Building Bazley's bound for ¹A₁, ³A₁ and ³B₂ in LiHeH₂⁵⁺ (T shape, R = 1.25 bohr)

Two electrons move in the continuum around fixed nuclei: H(1), H(2) and He are each a distance R from Li, with H(1) and H(2) opposite and He at right angles to them, where R = 1.25. In atomic units Ĥ = h₁ + h₂ + 1/r₁₂, with h = −∇²/2 − 3/r_Li − 1/r_H(1) − 1/r_H(2) − 2/r_He. Energies omit the nuclear repulsion, 2·3/1.25 + 6/1.25 + 2·2/1.7678 + 1/2.5 ≈ 12.263. The point group is C2v, with Li at (0, 0, −0.36), H(1) at (0, 1.25, −0.36), H(2) at (0, −1.25, −0.36) and He at (0, 0, 0.89). In each of the sectors ¹A₁ (totally symmetric), ³A₁ and ³B₂ (transforming like y), the levels are E₀ ≤ E₁ ≤ …, with each multiplet counted once. Which configurations carry the lower bound on E₀?

Bounds are rounded outwards (lower ones down, upper ones up). Gaps and percentages come from the printed numbers.

The states of h below −1.09 are counted by the eigenvalues above 1 of its Birman–Schwinger kernel. Expanding that in 2024 Sturmians, with a bound on the rest, shows that eigenvalue number 31 is at most 0.98, so there are only 30: 13×a₁ + 7×b₂ + 7×b₁ + 3×a₂. Gaussian orbitals |i⟩ approximate those, and 4×a₁ + 2×b₂ + 2×b₁ + a₂ more, marked °, allow for correlation. Bounds on their residuals prove h ≥ Σ eᵢ|i⟩⟨i| − 1.09(1 − P), where P projects on all 39. These are the main ones used below, with their radius about the centre of charge, their mean inverse distance from each kind of centre (which shows where they sit) and their e:

orbital | √⟨r²⟩ | ⟨1/r_Li⟩ | ⟨1/r_H(1)⟩ | ⟨1/r_He⟩ | e
1a₁ | 0.652 | 2.92 | 0.80 | 0.89 | −7.763
2a₁ | 1.07 | 1.08 | 0.60 | 2.11 | −5.229
1b₂ | 1.28 | 0.97 | 1.00 | 0.70 | −4.217
3a₁ | 1.6 | 0.99 | 0.91 | 0.58 | −3.515
4a₁ | 1.6 | 0.87 | 0.67 | 0.81 | −2.889
2b₂ | 1.8 | 0.65 | 0.63 | 0.74 | −2.606
6a₁ | 2.3 | 0.60 | 0.44 | 0.74 | −2.360
3b₂ | 2.5 | 0.59 | 0.55 | 0.47 | −2.133
7a₁ | 3.0 | 0.52 | 0.45 | 0.36 | −1.815
12a₁ | 4.0 | 0.35 | 0.29 | 0.41 | −1.369
7b₂ | 4.2 | 0.36 | 0.34 | 0.31 | −1.276
13a₁ | 4.9 | 0.32 | 0.28 | 0.24 | −1.121
14a₁° | 2.0 | 1.18 | 0.58 | 1.78 | −0.820
8b₂° | 2.3 | 0.88 | 0.98 | 0.75 | −0.739
9b₂° | 2.1 | 1.20 | 0.70 | 0.79 | −0.625
16a₁° | 2.2 | 1.19 | 0.57 | 1.21 | −0.424
17a₁° | 2.3 | 2.44 | 0.71 | 0.59 | −0.079

Without repulsion a configuration has its bare energy, the sum of its e. A state with an electron outside P is only known to lie above −7.763 − 1.09 = −8.853, a ceiling on every bound from these orbitals. Bazley's projection restores part of the repulsion: by Cauchy–Schwarz, 1/r₁₂ is at least the operator that is (Q r₁₂ Q)⁻¹ on a set Q of configurations and 0 elsewhere, so that replacement lowers every level. A bound is set either by an eigenvalue of the matrix inside Q or by something left outside. Q starts from the lowest configuration. Each later step adds the lowest one outside if that holds the bound down, and otherwise the one that gains most at that step. The first few give a certificate: with their bare energies D on a diagonal and a rounded matrix M ≥ Q r₁₂ Q, completing squares in D + M⁻¹ − x leaves as many negative ones as there are eigenvalues below x. That is done with the exact M⁻¹ and shown rounded, without terms under 0.0005, and rounding M and x can leave it a little below the table's row for the same configurations. The conclusions use each table's last row, and not these short certificates.

¹A₁ has 17·18/2 (a₁⊗a₁) + 9·10/2 (b₂⊗b₂) + 9·10/2 (b₁⊗b₁) + 4·5/2 (a₂⊗a₂) = 253 configurations. From above, 256 correlated Gaussians give −13.8656, which leaves 1.6604 to recover from bare (1a₁)².

added to Q | its bare energy | bound set by | E₀ ≥ | recovered
(1a₁)² | −7.763 − 7.763 = −15.526 | Q's matrix | −14.197 | 80.0%
1a₁ 3a₁ | −7.763 − 3.515 = −11.278 | Q's matrix | −14.157 | 82.5%
1a₁ 2a₁ | −7.763 − 5.229 = −12.992 | Q's matrix | −14.130 | 84.1%
1a₁ 17a₁° | −7.763 − 0.079 = −7.842 | Q's matrix | −14.116 | 84.9%
1a₁ 7a₁ | −7.763 − 1.815 = −9.578 | Q's matrix | −14.102 | 85.8%
1a₁ 13a₁ | −7.763 − 1.121 = −8.884 | Q's matrix | −14.089 | 86.5%
(2a₁)² | −5.229 − 5.229 = −10.458 | Q's matrix | −14.081 | 87.0%
all 253 |  | Q's matrix | −13.983 | 92.9%

For the first three, with x = −14.132:

rows of M | rows of M⁻¹, to four decimals | diagonal of D + M⁻¹ − x
0.753  −0.204  −0.172 | 1.4245  0.1874  0.2001 | 0.0305
−0.204  1.525  0.024 | 0.1874  0.6806  0.0132 | 3.5346
−0.172  0.024  1.202 | 0.2001  0.0132  0.8603 | 2.0003

The quadratic form is about 3.535(v₂ + 0.053v₁ + 0.004v₃)² + 2.000(v₃ + 0.100v₁)² + 0.0007v₁². Outside Q nothing is below 1a₁ 4a₁ at −10.652, so E₀ ≥ −14.132, against the table's −14.130.

³A₁ has 17·16/2 (a₁⊗a₁) + 9·8/2 (b₂⊗b₂) + 9·8/2 (b₁⊗b₁) + 4·3/2 (a₂⊗a₂) = 214 configurations. From above, 256 correlated Gaussians give −12.1816, which leaves 0.8104 to recover from bare 1a₁ 2a₁.

added to Q | its bare energy | bound set by | E₀ ≥ | recovered
1a₁ 2a₁ | −7.763 − 5.229 = −12.992 | Q's matrix | −12.268 | 89.3%
1a₁ 6a₁ | −7.763 − 2.360 = −10.123 | Q's matrix | −12.257 | 90.7%
2a₁ 4a₁ | −5.229 − 2.889 = −8.118 | Q's matrix | −12.248 | 91.8%
1a₁ 16a₁° | −7.763 − 0.424 = −8.187 | Q's matrix | −12.243 | 92.4%
1a₁ 12a₁ | −7.763 − 1.369 = −9.132 | Q's matrix | −12.237 | 93.2%
2a₁ 3a₁ | −5.229 − 3.515 = −8.744 | Q's matrix | −12.233 | 93.7%
2a₁ 14a₁° | −5.229 − 0.820 = −6.049 | Q's matrix | −12.230 | 94.0%
all 214 |  | Q's matrix | −12.202 | 97.5%

For the first three, with x = −12.249:

rows of M | rows of M⁻¹, to four decimals | diagonal of D + M⁻¹ − x
1.380  −0.239  −0.193 | 0.7472  0.0740  0.0696 | 0.0042
−0.239  2.327  0.092 | 0.0740  0.4379  −0.0132 | 2.5639
−0.193  0.092  1.975 | 0.0696  −0.0132  0.5137 | 4.6447

The quadratic form is about 4.645(v₃ + 0.015v₁ − 0.003v₂)² + 2.564(v₂ + 0.029v₁)² + 0.0010v₁². Outside Q nothing is below 1a₁ 3a₁ at −11.278, so E₀ ≥ −12.249, against the table's −12.248.

³B₂ has 17·9 (a₁⊗b₂) + 9·4 (b₁⊗a₂) = 189 configurations. From above, 256 correlated Gaussians give −11.1666, which leaves 0.8134 to recover from bare 1a₁ 1b₂.

added to Q | its bare energy | bound set by | E₀ ≥ | recovered
1a₁ 1b₂ | −7.763 − 4.217 = −11.980 | Q's matrix | −11.258 | 88.8%
1a₁ 3b₂ | −7.763 − 2.133 = −9.896 | Q's matrix | −11.241 | 90.9%
1b₂ 3a₁ | −4.217 − 3.515 = −7.732 | Q's matrix | −11.228 | 92.5%
1a₁ 7b₂ | −7.763 − 1.276 = −9.039 | Q's matrix | −11.225 | 92.8%
3a₁ 3b₂ | −3.515 − 2.133 = −5.648 | Q's matrix | −11.221 | 93.3%
1a₁ 9b₂° | −7.763 − 0.625 = −8.388 | Q's matrix | −11.219 | 93.6%
1a₁ 8b₂° | −7.763 − 0.739 = −8.502 | Q's matrix | −11.216 | 93.9%
all 189 |  | Q's matrix | −11.188 | 97.4%

For the first three, with x = −11.23:

rows of M | rows of M⁻¹, to four decimals | diagonal of D + M⁻¹ − x
1.386  −0.315  −0.249 | 0.7585  0.0987  0.0812 | 0.0085
−0.315  2.366  0.068 | 0.0987  0.4359  −0.0023 | 1.7699
−0.249  0.068  2.243 | 0.0812  −0.0023  0.4549 | 3.9529

The quadratic form is about 3.953(v₃ + 0.021v₁ − 0.001v₂)² + 1.770(v₂ + 0.056v₁)² + 0.0013v₁². Outside Q nothing is below 1a₁ 2b₂ at −10.369, so E₀ ≥ −11.23, against the table's −11.228.

Taking out of the full Q every configuration with an orbital of one symmetry lowers the bounds by:

orbitals | ¹A₁ | ³A₁ | ³B₂
a₁ | 1.543 (to bare (1a₁)²) | 0.790 (to bare 1a₁ 2a₁) | 0.792 (to bare 1a₁ 1b₂)
b₂ | 0.020 | 0.002 | 0.792 (to bare 1a₁ 1b₂)
b₁ | 0.020 | 0.002 | 0.004
a₂ | 0.001 | under 0.001 | 0.004

The full bounds took 32 s. In the vector that attains each (uncertified), the slack comes from the projected repulsion and from replacing h by e. Those two parts reach from the unrounded bound up to that vector's own true energy, and so need not add up to the gap to the Gaussians' upper bound. That gap is also given relative to the ionization energy (the ion's ground energy, from a separate trial function, less this level's upper bound: −7.761 + 13.865 = 6.104 for ¹A₁, −7.761 + 12.181 = 4.420 for ³A₁, −7.761 + 11.166 = 3.405 for ³B₂).

sector | leading weights | true − projected repulsion | ⟨h₁ + h₂⟩ − bare | gap
¹A₁ | (1a₁)² 0.973, 1a₁ 2a₁ 0.015, 1a₁ 3a₁ 0.0062 | 1.5721 − 1.4470 = 0.1251 | 0.0089 | 0.1174 (1.9%)
³A₁ | 1a₁ 2a₁ 0.995, 1a₁ 6a₁ 0.0017, 1a₁ 4a₁ 0.00077 | 0.7839 − 0.7746 = 0.0093 | 0.0117 | 0.0204 (0.46%)
³B₂ | 1a₁ 1b₂ 0.991, 1a₁ 3b₂ 0.0057, 1b₂ 3a₁ 0.00075 | 0.7858 − 0.7686 = 0.0172 | 0.0067 | 0.0214 (0.63%)